Relaxation rate of a birth–death process with saturable gain

A count n = 0, 1, 2, … rises by one at rate b(n) = 0.1n(n − 1) + 12(n + 1)/(n + 5) (pairwise autocatalysis + saturable gain) and falls by one at rate d(n) = 0.5n(n + 1) (recombination with an excess partner). Bound the generator's gap Δ, with no cut-off on n.

Bounds are rounded outwards (lower ones down, upper ones up), and the constant B in Hardy's inequality is rounded up. Percentages come from the printed bounds.

For any observable f, the differences f(n+1) − f(n) decay under a tridiagonal matrix whose row n is −d(n), a(n) = b(n) + d(n+1), −b(n+1). Constants drop out, so its lowest level is Δ. A positive trial vector with successive ratios v(n) gives Chen's Barta-type bound Δ ≥ inf κ(n), κ = a(n) − d(n)/v(n−1) − b(n+1)v(n).
With v = 1, κ = (4n³ + 49n² + 175n − 90)/[5(n + 5)(n + 6)], and runs −0.6, 23/35, 61/35, 41/15, 11/3, 251/55, …. Its least value is at n = 0, and gives no bound.

From π(n+1)/π(n) = b(n)/d(n+1), the equilibrium π runs 0.077, 0.185, 0.246, 0.219, 0.145, 0.076, 0.033, 0.013, 0.0043, …, with median 2. Hardy's inequality gives Δ ≥ 1/(4B), where B is the largest product of a tail's probability and the resistance Σ1/(πb) between it and the median. From the unrounded π, the largest on each side are 0.07697 × 6.767 for n ≤ 0 and 0.2727 × 1.451 for n ≥ 4. So Δ ≥ 1/(4 × 0.521) ≥ 0.479.

To force κ ≥ x, take p(n) = b(n+1)v(n) from the pivots p(n) = a(n) − x − b(n)d(n)/p(n−1):
n | b | d | a | p at x = 1.69, rounded down | at 1.71, up
0 | 2.4 | 0 | 3.4 | 1.71 | 1.69
1 | 4 | 1 | 7 | 2.97 | 2.93
2 | 187/35 | 3 | 397/35 | 4.25 | 4.17
3 | 6.6 | 6 | 16.6 | 5.59 | 5.4
4 | 118/15 | 10 | 343/15 | 7.1 | 6.59
5 | 9.2 | 15 | 30.2 | 9.07 | 7.55
6 | 117/11 | 21 | 425/11 | 12.3 | 7.35
7 | 12.2 | 28 | 48.2 | – | 0.0139
8 | 904/65 | 36 | 3829/65 | – | −35962
As p(6) ≥ b(7), continue with v = 1. Then κ(7 + j) − 1.69 ≥ (80j³ + 2491j² + 24755j + 71796)/[100(j + 12)(j + 13)] ≥ 0, so Δ ≥ 1.69. The pivot −35962 shows that a finite block has a level at or below 1.71, so Δ ≤ 1.71.

The same two tests, with x optimized:
pivots kept | tail v | Δ ≥ | Δ ≤ | width over the best upper bound | seconds
2 | 1 | 0.346 | 2.51 | 127% | 0.09
4 | 1 | 1.42 | 1.92 | 29% | 0.09
6 | 1 | 1.671 | 1.745 | 4.4% | 0.1
7 | 1 | 1.6920 | 1.718 | 1.5% | 0.1
9 | 1 | 1.69975 | 1.7022 | 0.14% | 0.1
11 | 1 | 1.70030 | 1.70048 | 0.011% | 0.1
13 | 1 | 1.70033 | 1.70035 | 0.0012% | 0.1

So 1.70033 ≤ Δ ≤ 1.70035, a width of 0.0012% of the upper bound. Hardy reaches 28% of that bound. The test function n has ⟨b⟩/Var n ≈ 6.122/2.676, about 1.35 times that bound (uncertified).